Bounds on two electrons on six charges 3/2 (regular hexagon, R = 1.5 bohr) carried over from other molecules

Two electrons move in the continuum around fixed point charges: X(1), X(2), X(3), X(4), X(5) and X(6) go round a regular hexagon of side R, where R = 1.5. In atomic units Ĥ = h₁ + h₂ + 1/r₁₂, with h = −∇²/2 − (3/2)/r_X(1) − (3/2)/r_X(2) − (3/2)/r_X(3) − (3/2)/r_X(4) − (3/2)/r_X(5) − (3/2)/r_X(6). Energies omit the Coulomb energy among the centres, 6·(9/4)/1.5 + 6·(9/4)/2.598 + 3·(9/4)/3 ≈ 16.446. The point group is D6h, with X(1) at (1.50, 0, 0) and the others placed by symmetry. How well do certified results for other charges and sizes bound the energy E of its lowest singlet and triplet, with no new integral?

Bounds are rounded outwards (lower ones down, upper ones up), with L/κ and its weighted sum rounded down and the cost of missing charge up. Percentages come from the printed numbers.

Let another molecule have the certified lower bound L, and fit on some of these centres when enlarged κ times. Scaling gives κT − ΣZ/r + 1/r₁₂ ≥ L/κ with its charges Z, where T is the kinetic energy. Averaging over equivalent placings shares those charges out. From a library of solved molecules of comparable charge and size, a linear program picks some, with weights w that use no more repulsion than Ĥ has (Σw ≤ 1), and leave a share t = 1 − Σwκ ≥ 0 of T. If charges totalling z are missing once w is rounded down, they and tT are bounded like a hydrogenic atom, which costs z²/t for singlets and 5z²/(8t) for triplets. Then E is at least Σ wL/κ less that cost. Each row names a molecule, its charges and the centres that it is put on, and κ is the first two centres' distance here over that in the molecule (rounded up if irrational).

singlets of diatomics | L | κ | Z at X(1) | L/κ | w
Li₂⁴⁺ (3, 3) on X(1), X(2) | −10.670 | 1.5/3 = 0.5 | 1 | −21.340 | 0.468
N₂¹²⁺ (7, 7) on X(1), X(3) | −57.682 | 2.598076/1.5 ≈ 1.73206 | 7/3 | −33.303 | 0.442
weighted sum |  | 0.99957052 | 2249/1500 | −24.7071 | 0.91

With z = 6·1/1500 and t = 0.00042948, E ≥ −24.7071 − 0.0373 = −24.7444.

singlets of up to four centres | L | κ | Z at X(1) | L/κ | w
Be₃¹⁰⁺ (4, 4, 4) on X(1), X(2), X(3) | −27.412 | 1.5/1.25 = 1.2 | 2 | −22.844 | 7/12
He₄⁶⁺ (2, 2, 2, 2) on X(1), X(2), X(3), X(4) | −12.237 | 1.5/1.25 = 1.2 | 4/3 | −10.198 | 0.25
weighted sum |  | 1 | 1.5 | −15.8752 | 5/6

No charge is missing, so E ≥ −15.8752.

singlets of up to six centres | L | κ | Z at X(1) | L/κ | w
H₆⁴⁺ (1, 1, 1, 1, 1, 1) on X(1), X(2), X(3), X(4), X(5), X(6) | −6.996 | 1.5/1.25 = 1.2 | 1 | −5.830 | 1/18
H₆⁴⁺ (1, 1, 1, 1, 1, 1) on X(1), X(2), X(3), X(4), X(5), X(6) | −4.859 | 1.5/2 = 0.75 | 1 | −6.479 | 4/9
He₆¹⁰⁺ (2, 2, 2, 2, 2, 2) on X(1), X(2), X(3), X(4), X(5), X(6) | −16.945 | 1.5/1.25 = 1.2 | 2 | −14.121 | 0.5
weighted sum |  | 1 | 1.5 | −10.2640 | 1

No charge is missing, so E ≥ −10.2640. From above, the library's best singlet trial function for this shape, that of He₆¹⁰⁺ (2, 2, 2, 2, 2, 2) on X(1), X(2), X(3), X(4), X(5), X(6), with κ = 1.2, has T ≤ 3.350, 1/r₁₂ ≤ 0.690 and Σ1/r ≥ 1.748 at X(1)/X(2)/X(3)/X(4)/X(5)/X(6), so E ≤ 3.350/1.2² + (0.690 − 9·1.748)/1.2 ≤ −10.208.

triplets of diatomics | L | κ | Z at X(1) | L/κ | w
Li₂⁴⁺ (3, 3) on X(1), X(2) | −10.670 | 1.5/3 = 0.5 | 1 | −21.340 | 0.349
B₂⁸⁺ (5, 5) on X(1), X(3) | −29.508 | 2.598076/2 ≈ 1.29904 | 5/3 | −22.716 | 0.451
C₂¹⁰⁺ (6, 6) on X(1), X(2) | −44.837 | 1.5/1.25 = 1.2 | 2 | −37.365 | 0.199
weighted sum |  | 0.99916704 | 562/375 | −25.1283 | 0.999

With z = 6·1/750 and t = 0.00083296, E ≥ −25.1283 − 0.0481 = −25.1764.

triplets of up to four centres | L | κ | Z at X(1) | L/κ | w
Be₃¹⁰⁺ (4, 4, 4) on X(1), X(2), X(3) | −26.903 | 1.5/1.25 = 1.2 | 2 | −22.420 | 7/12
He₄⁶⁺ (2, 2, 2, 2) on X(1), X(2), X(3), X(4) | −11.723 | 1.5/1.25 = 1.2 | 4/3 | −9.770 | 0.25
weighted sum |  | 1 | 1.5 | −15.5209 | 5/6

No charge is missing, so E ≥ −15.5209.

triplets of up to six centres | L | κ | Z at X(1) | L/κ | w
H₆⁴⁺ (1, 1, 1, 1, 1, 1) on X(1), X(2), X(3), X(4), X(5), X(6) | −6.447 | 1.5/1.25 = 1.2 | 1 | −5.373 | 1/18
H₆⁴⁺ (1, 1, 1, 1, 1, 1) on X(1), X(2), X(3), X(4), X(5), X(6) | −4.666 | 1.5/2 = 0.75 | 1 | −6.222 | 4/9
He₆¹⁰⁺ (2, 2, 2, 2, 2, 2) on X(1), X(2), X(3), X(4), X(5), X(6) | −16.403 | 1.5/1.25 = 1.2 | 2 | −13.670 | 0.5
weighted sum |  | 1 | 1.5 | −9.8989 | 1

No charge is missing, so E ≥ −9.8989. From above, the library's best triplet trial function for this shape, that of He₆¹⁰⁺ (2, 2, 2, 2, 2, 2) on X(1), X(2), X(3), X(4), X(5), X(6), with κ = 1.2, has T ≤ 4.258, 1/r₁₂ ≤ 0.539 and Σ1/r ≥ 1.766 at X(1)/X(2)/X(3)/X(4)/X(5)/X(6), so E ≤ 4.258/1.2² + (0.539 − 9·1.766)/1.2 ≤ −9.838.

Solving this system directly shows the losses. In brackets is each bound's distance from the direct upper bound, relative to the ionization energy (the ion's ground energy, from a separate trial function, less this level's upper bound: −5.426 + 10.229 = 4.803 for ¹A₁g, −5.426 + 9.860 = 4.434 for ³E₁u):

spin | direct enclosure | direct, without electron repulsion | carried lower bounds | carried upper bound
singlet | [−10.229883, −10.229630] | −10.856 (13%) | −24.7444 (302%), −15.8752 (118%), −10.2640 (0.72%) | −10.208 (0.45%)
triplet | [−9.8609964, −9.8609274] | −10.319 (10%) | −25.1764 (345%), −15.5209 (128%), −9.8989 (0.86%) | −9.838 (0.52%)

The carried bounds alone put the triplet at least 0.3091 above the singlet.